Exact dimer ground states of the spin-(½, ½, 5/2) diamond chain

Each cell n ∈ ℤ has spins aₙ, bₙ and cₙ of lengths ½, ½ and 5/2 (ħ = 1), in that order. With Tₙ = aₙ + bₙ,

H = D + λV, D = Σₙ 0.5 Tₙ², V = Σₙ [cₙ·Tₙ₊₁ + cₙ·Tₙ].

Singlets on these dimers have energy 0. Bracket the range −λ₋ ≤ λ ≤ λ₊ in which no state is lower.

If C is a spin, or a sum of spins, outside a dimer of total spin T, and has length at most ℓ, then −r T²/2 ≤ C·T ≤ ℓ T²/2, with r = 1 for ℓ = ½ and ℓ + 1 otherwise, the triplet being the worst case. H ≥ 0 as long as each dimer's term in D pays for its terms in λV.

For λ > 0, the terms of V, grouped by dimer, obey (cₙ₋₁ + cₙ)·Tₙ ≥ −6 Tₙ²/2, so λ₊ ≥ 1/6.

Any state with ⟨λV⟩ < 0 wins once |λ| > ⟨D⟩/|⟨V⟩|. Trial states that gained little or nothing are left out. As a product state that repeats every two cells, couple a₁ with b₁ to a singlet, so that ⟨a₁·b₁⟩ = −3/4; couple c₁ with a₂ to total spin 2, pointing up, so that ⟨c₁·a₂⟩ = −7/4, ⟨cᶻ₁⟩ = 7/3 and ⟨aᶻ₂⟩ = −1/3; likewise c₂ with b₂, pointing up. Per cell this has ⟨D⟩ = 31/72 and ⟨V⟩ = −91/36, so λ₊ ≤ 31/182 ≈ 0.1703. The best state of a finite run, with singlets and unpolarized lone spins elsewhere, gives λ₊ ≤ 1/6 on c₁…c₂ (total spin 4). So λ₊ = 1/6 exactly. The upper bound comes from the finite run c₁…c₂, by a separate certificate that is not printed.

For λ < 0, the terms of −V, grouped by dimer, obey −(cₙ₋₁ + cₙ)·Tₙ ≥ −5 Tₙ²/2, so λ₋ ≥ 1/5.

As a product state that repeats every cell, point a₁, b₁, c₁ up. Per cell this has ⟨D⟩ = 1 and ⟨V⟩ = 5, so λ₋ ≤ 1/5. So λ₋ = 1/5 exactly.